Ground-state bootstrap of a soft mode with three components

On the whole of ℝ³, with ħ = 1, H = ½(p_x² + p_y² + p_z²) + V and
  V = −(x² + y² + z²) + (x² + y² + z²)² + 0.5(x²y² + x²z² + y²z²) + 0.25(x² + y² + z²)³ − (xy + yz + xz) − 2xyz.
Bound the ground energy E₀ on both sides.

Bounds, including derived ones, are rounded outwards (lower ones down, upper ones up). Widths and growth factors come from the printed numbers, and keep two significant digits.

Expanded, V = 0.25x⁶ + 0.75x⁴y² + 0.75x⁴z² + 0.75x²y⁴ + 1.5x²y²z² + 0.75x²z⁴ + 0.25y⁶ + 0.75y⁴z² + 0.75y²z⁴ + 0.25z⁶ + x⁴ + 2.5x²y² + 2.5x²z² + y⁴ + 2.5y²z² + z⁴ − 2xyz − x² − xy − xz − y² − yz − z². The ground state is invariant under (y, z) → (z, y) and (x, y) → (y, x). The partial derivatives of V are
  V_x = 1.5x⁵ + 3x³y² + 3x³z² + 1.5xy⁴ + 3xy²z² + 1.5xz⁴ + 4x³ + 5xy² + 5xz² − 2yz − 2x − y − z
  V_y = 1.5x⁴y + 3x²y³ + 3x²yz² + 1.5y⁵ + 3y³z² + 1.5yz⁴ + 5x²y + 4y³ + 5yz² − 2xz − x − 2y − z
  V_z = 1.5x⁴z + 3x²y²z + 3x²z³ + 1.5y⁴z + 3y²z³ + 1.5z⁵ + 5x²z + 5y²z + 4z³ − 2xy − x − y − 2z
Stationarity, ⟨[H, O]⟩ = 0, gives
  O = xp_x: ⟨p_x²⟩ = 1.5⟨x⁶⟩ + 3⟨x⁴y²⟩ + 3⟨x⁴z²⟩ + 1.5⟨x²y⁴⟩ + 3⟨x²y²z²⟩ + 1.5⟨x²z⁴⟩ + 4⟨x⁴⟩ + 5⟨x²y²⟩ + 5⟨x²z²⟩ − 2⟨xyz⟩ − 2⟨x²⟩ − ⟨xy⟩ − ⟨xz⟩
  O = p_x: 1.5⟨x⁵⟩ + 3⟨x³y²⟩ + 3⟨x³z²⟩ + 1.5⟨xy⁴⟩ + 3⟨xy²z²⟩ + 1.5⟨xz⁴⟩ + 4⟨x³⟩ + 5⟨xy²⟩ + 5⟨xz²⟩ − 2⟨yz⟩ − 2⟨x⟩ − ⟨y⟩ − ⟨z⟩ = 0
So E₀ = ⟨ε⟩, with ε = x⁶ + 3x⁴y² + 3x⁴z² + 3x²y⁴ + 6x²y²z² + 3x²z⁴ + y⁶ + 3y⁴z² + 3y²z⁴ + z⁶ + 3x⁴ + 7.5x²y² + 7.5x²z² + 3y⁴ + 7.5y²z² + 3z⁴ − 5xyz − 2x² − 2xy − 2xz − 2y² − 2yz − 2z².

Every state has ⟨O†O⟩ ≥ 0, and the ground state also has ⟨O†[H, O]⟩ ≥ 0, as O cannot lower its energy.

Give weight 1 to x, y and z and weight 3 to each momentum. Both conditions, for all O up to a total weight, and stationarity, for products of two such O, form a semidefinite program in the moments. Its least and greatest ⟨H⟩ bound E₀, and its duals are checked exactly. The width between the bounds is relative to the zero-point energy, E₀ − min V ≈ 3.00.

constraints | free moments | lower | upper | width | seconds
⟨V⟩ with position moments only | 22 | −1.0052 | none | — | 0.04
weight 3, without ⟨O†[H, O]⟩ ≥ 0 | 21 | 1.87 | none | — | 0.06
weight 3 (23 operators) | 28 | 1.87 | 2.67 | 0.27 | 0.1
weight 4 (47 operators) | 62 | 1.9884 | 2.016 | 0.0092 | 0.8
weight 5 (86 operators) | 114 | 1.99275 | 1.99374 | 3.3×10⁻⁴ | 5
weight 6 (150 operators) | 183 | 1.9930017 | 1.993018 | 5.4×10⁻⁶ | 36

Trial states give E₀ ≤ 2.071 (Hartree product) and E₀ ≤ 1.9930033 (24 oscillator states a variable). The bootstrap's upper bound passes the first at weight 4.

With constraints left out at weight 4, each bound's distance from the opposite end of the best interval, [1.9930017, 1.9930033], grows by the factor in brackets:

restriction | lower | upper
momenta appear in no product | 1.982 (×2.4) | 2.56 (×25)
no O above weight 3 mixes variables | 1.953 (×8.7) | 2.50 (×22)
no O above weight 3 mixes three variables | 1.9867 (×1.4) | 2.028 (×1.5)
⟨O†O⟩ only without momenta | −0.07 (×450) | 2.83 (×36)
⟨O†[H, O]⟩ ≥ 0 only to weight 3, stationarity kept | 1.9872 (×1.3) | 2.020 (×1.2)

The same constraints bound other means. The further columns are uncertified.

mean of | certified at weight 4 | a loose optimum at weight 3, without ⟨O†[H, O]⟩ ≥ 0 | Hartree product state
x | [0.002, 0.018] | 0.0097 | 0 within 10⁻⁴
x² | [0.2308, 0.2402] | 0.27 | 0.23
xy | [0.0193, 0.0273] | 0.047 | 0 within 10⁻⁴
x⁴ | [0.149, 0.161] | 0.18 | 0.14
p_x² | [1.112, 1.130] | 1.14 | 1.13

The covariance of x and y is in [0.0189, 0.0273], so they are correlated. O = y − z − 0.11xy + 0.11xz − 0.01y² + 0.01z² − 0.13x²y + 0.13x²z − 0.03xy² + 0.03xz² has zero mean, ⟨O[H, O]⟩ ≤ 0.9478 and ⟨O²⟩ ≥ 0.3928, so E₁ − E₀ ≤ 2.413 (diagonalization gives 1.706). The harmonic approximation min V + ½Σω, with min V ≈ −1.005 and ω ≈ 2.14, 2.14, 3.35, gives 2.81, which is provably too high.